Ising model on the 1/5-depleted square lattice, with J₁, J₁′, J₂, J₃ and J₃′

The infinite 1/5-depleted square lattice consists of the integer points (x, y) with x + 2y not divisible by 5, with metric R² = x² + y². Each site has a spin σ = ±1, and H = Σ J σᵢσⱼ, counting each pair once, with couplings labelled by symmetry class.

class | R² | example | pairs per site
1 | 1 | (1,0) to (2,0) | 1
1′ | 1 | (0,1) to (1,1) | 1/2
2 | 2 | (1,0) to (0,1), ends share no class-1 neighbours | 1
3 | 4 | (1,0) to (3,0), a site at its midpoint | 1
3′ | 4 | (−1,0) to (1,0), no site at its midpoint | 1/2

Bound the ground-state energy per site, E₀, for (J₁, J₁′, J₂, J₃, J₃′) = (3, 3, 1, −1, 2), (−5, 3, −2, 1, 1), (6, 1, −6, 6, 2) and (6, 4, 6, −3, −1).

With spatial averages C = ⟨σᵢσⱼ⟩, the energy per site is E = J₁C₁ + (1/2)J₁′C₁′ + J₂C₂ + J₃C₃ + (1/2)J₃′C₃′. An inequality that holds in every state of a small cluster can be averaged over all the cluster's symmetry images. That makes it a linear constraint on these moments in any configuration, periodic or not. Below, a, b, c, … are the values on a cluster's sites, in order, and brackets give the classes of their pairs. Each step adds a constraint that the last optimum violates, and minimizes E again. The steps were picked from a wider search, with the final certificate known.

For (3, 3, 1, −1, 2), E = 3C₁ + (3/2)C₁′ + C₂ − C₃ + C₃′. Term by term, E ≥ −15/2 at the moments (C₁, C₁′, C₂, C₃, C₃′) = (−1, −1, −1, 1, −1).
On the right triangle a (1,0), b (0,1), c (1,1) [ac in class 1; bc in 1′; ab in 2], ⟨(a+b+c)²⟩ = 3 + 2C₁ + 2C₁′ + 2C₂ ≥ 1, as the sum is odd, so L₁ = 1 + C₁ + C₁′ + C₂ ≥ 0. It was −2 at the last optimum; now linear programming gives E ≥ −11/2 at (−1, −1, 1, 1, −1).
On the right triangle a (−1,0), b (1,0), c (0,1) [ac, bc in 2; ab in 3′], (a+b−c)² ≥ 1 gives L₂ = 1 − 2C₂ + C₃′ ≥ 0. It was −2; now E ≥ −5 at (−1, 0, 0, 1, −1).
On (1,0), (2,0), (3,0) [ab in 1; bc in 1′; ac in 3], (a+b−c)² ≥ 1 gives L₃ = 1 + C₁ − C₁′ − C₃ ≥ 0. It was −1; now E ≥ −17/4 at (−1/2, −1/2, 0, 1, −1).
On the rectangle a (−1,1), b (1,1), c (1,0), d (−1,0) [bc in 1; da in 1′; ab in 3; cd in 3′], one of a = b, b ≠ c, c ≠ d, d ≠ a must fail. Their failure rates obey (1 − C₃)/2 + (1 + C₁)/2 + (1 + C₃′)/2 + (1 + C₁′)/2 ≥ 1, or L₄ = 2 + C₁ + C₁′ − C₃ + C₃′ ≥ 0. It was −1; now E ≥ −4 at (−1, 0, 0, 0, −1).
The certificate is E + 4 = 2L₁ + (1/2)L₂ + (3/4)L₃ + (1/4)L₄ + (1/4)(1 + C₃′), in which no term is negative. From above, a search of periodic cells suggests σ = −1 only where 2x − y ≡ 1, 4, 7, 8 mod 10 (8-site cell). Per cell 8 of 8, 2 of 4, 4 of 8, 4 of 8 and 4 of 4 pairs are antiparallel, which matches the optimum, so E₀ = −4.
Relative to the ordering energy (a uniformly random configuration’s energy minus this one’s), 4, the gap went 88%, 38%, 25%, 6.3%, 0, and dropping one constraint reopens it to 38% (L₁), 13% (L₃) or 6.3% (L₄). Dropping just L₂ costs nothing. For general couplings the multipliers are J₁ + J₃ on L₁, (J₁ − J₂ + J₃)/2 on L₂, (2J₁ − J₁′)/4 on L₃, (J₁′ − 2J₁ − 4J₃)/4 on L₄ and (2J₂ + 2J₃ + 2J₃′ − J₁′)/4 on (1 + C₃′). Varying J₁′ alone, the proof holds for 2 ≤ J₁′ ≤ 4. Above 4 the structure is beaten by σ = −1 only where x + y ≡ 0 mod 2 (8-site cell), with moments (−1, −1, 1, 1, 1).

For (−5, 3, −2, 1, 1), E = −5C₁ + (3/2)C₁′ − 2C₂ + C₃ + (1/2)C₃′. With L₁ to L₄, E ≥ −9 at (1, −1, 1, −1, 1).
On the sites of L₁, (b+c−a)² ≥ 1 gives L₅ = 1 − C₁ + C₁′ − C₂ ≥ 0. It was −2; now E ≥ −13/2 at (1, 0, 0, −1, −1).
On the sites of L₃, (a−b+c)² ≥ 1 gives L₆ = 1 − C₁ − C₁′ + C₃ ≥ 0. It was −1; now E ≥ −6 at (1, −1, −1, −1, −1).
On the sites of L₂, (a+b+c)² ≥ 1 gives L₇ = 1 + 2C₂ + C₃′ ≥ 0. It was −2; now E ≥ −11/2 at (1, 0, 0, 0, −1).
The certificate is E + 11/2 = (5/2)L₅ + L₆ + (1/4)L₇ + (3/2)(1 − C₁) + (1/4)(1 + C₃′). Take σ = −1 only where 2x − y ≡ 1, 2, 3, 4 mod 10 (8-site cell). Per cell 0 of 8, 2 of 4, 4 of 8, 4 of 8 and 4 of 4 pairs are antiparallel, which matches the optimum, so E₀ = −11/2.
Relative to the ordering energy, 11/2, the gap went 64%, 18%, 9.1%, 0, and dropping one constraint reopens it to 64% (L₅), 18% (L₆) or 9.1% (L₇). As C₁′ = L₅ + (1/2)L₇ − (1 − C₁) − (1/2)(1 + C₃′), any configuration within ε of E₀ has −2ε ≤ C₁′ ≤ 2ε.

For (6, 1, −6, 6, 2), E = 6C₁ + (1/2)C₁′ − 6C₂ + 6C₃ + C₃′. With L₁ to L₇, E ≥ −35/2 at (−1, −1, 1, −1, 1).
On the sites of L₃, (a+b+c)² ≥ 1 gives L₈ = 1 + C₁ + C₁′ + C₃ ≥ 0. It was −2; now E ≥ −33/2 at (−1, 1, 1, −1, 1).
On the sites of L₁, (a−b+c)² ≥ 1 gives L₉ = 1 + C₁ − C₁′ − C₂ ≥ 0. It was −2; now E ≥ −11 at (0, 0, 1, −1, 1).
The certificate is E + 11 = L₂ + (13/4)L₈ + (11/4)L₉ + (5/4)(1 − C₂) + (11/4)(1 + C₃). Take σ = −1 only where 2x − y ≡ 1, 2, 8, 9 mod 10 (8-site cell). Per cell 4 of 8, 2 of 4, 0 of 8, 8 of 8 and 0 of 4 pairs are antiparallel, which matches the optimum, so E₀ = −11.
Relative to the ordering energy, 11, the gap went 59%, 50%, 0, and dropping one constraint reopens it to 18% (L₂), 59% (L₈) or 50% (L₉). For general couplings the multipliers are J₃′/2 on L₂, (2J₁ + J₁′)/4 on L₈, (2J₁ − J₁′)/4 on L₉, (J₁′ − 2J₁ − 4J₂ − 4J₃′)/4 on (1 − C₂) and (4J₃ − 2J₁ − J₁′)/4 on (1 + C₃). Varying J₃′ alone, the proof holds for 0 ≤ J₃′ ≤ 13/4.

For (6, 4, 6, −3, −1), E = 6C₁ + 2C₁′ + 6C₂ − 3C₃ − (1/2)C₃′. With L₁ to L₉, E ≥ −19/2 at (0, 0, −1, 1, 1).
The certificate is E + 19/2 = 4L₁ + 2L₃ + 2(1 + C₂) + (1 − C₃) + (1/2)(1 − C₃′). Take σ = −1 only where y ≡ 0 mod 2 (8-site cell). Per cell 4 of 8, 2 of 4, 8 of 8, 0 of 8 and 0 of 4 pairs are antiparallel, which matches the optimum, so E₀ = −19/2.
Relative to the ordering energy, 19/2, dropping one constraint reopens the gap to 84% (L₁) or 42% (L₃). The simpler choice of σ = −1 only where 2x − y ≡ 1, 4 mod 5 (4-site cell) has moments (−1, 1, −1, −1, 1), so the certificate's nonzero term is 1 − C₃ = 2, and it lies 2 above the lower bound.

The searches whose results were kept took 0.4 s.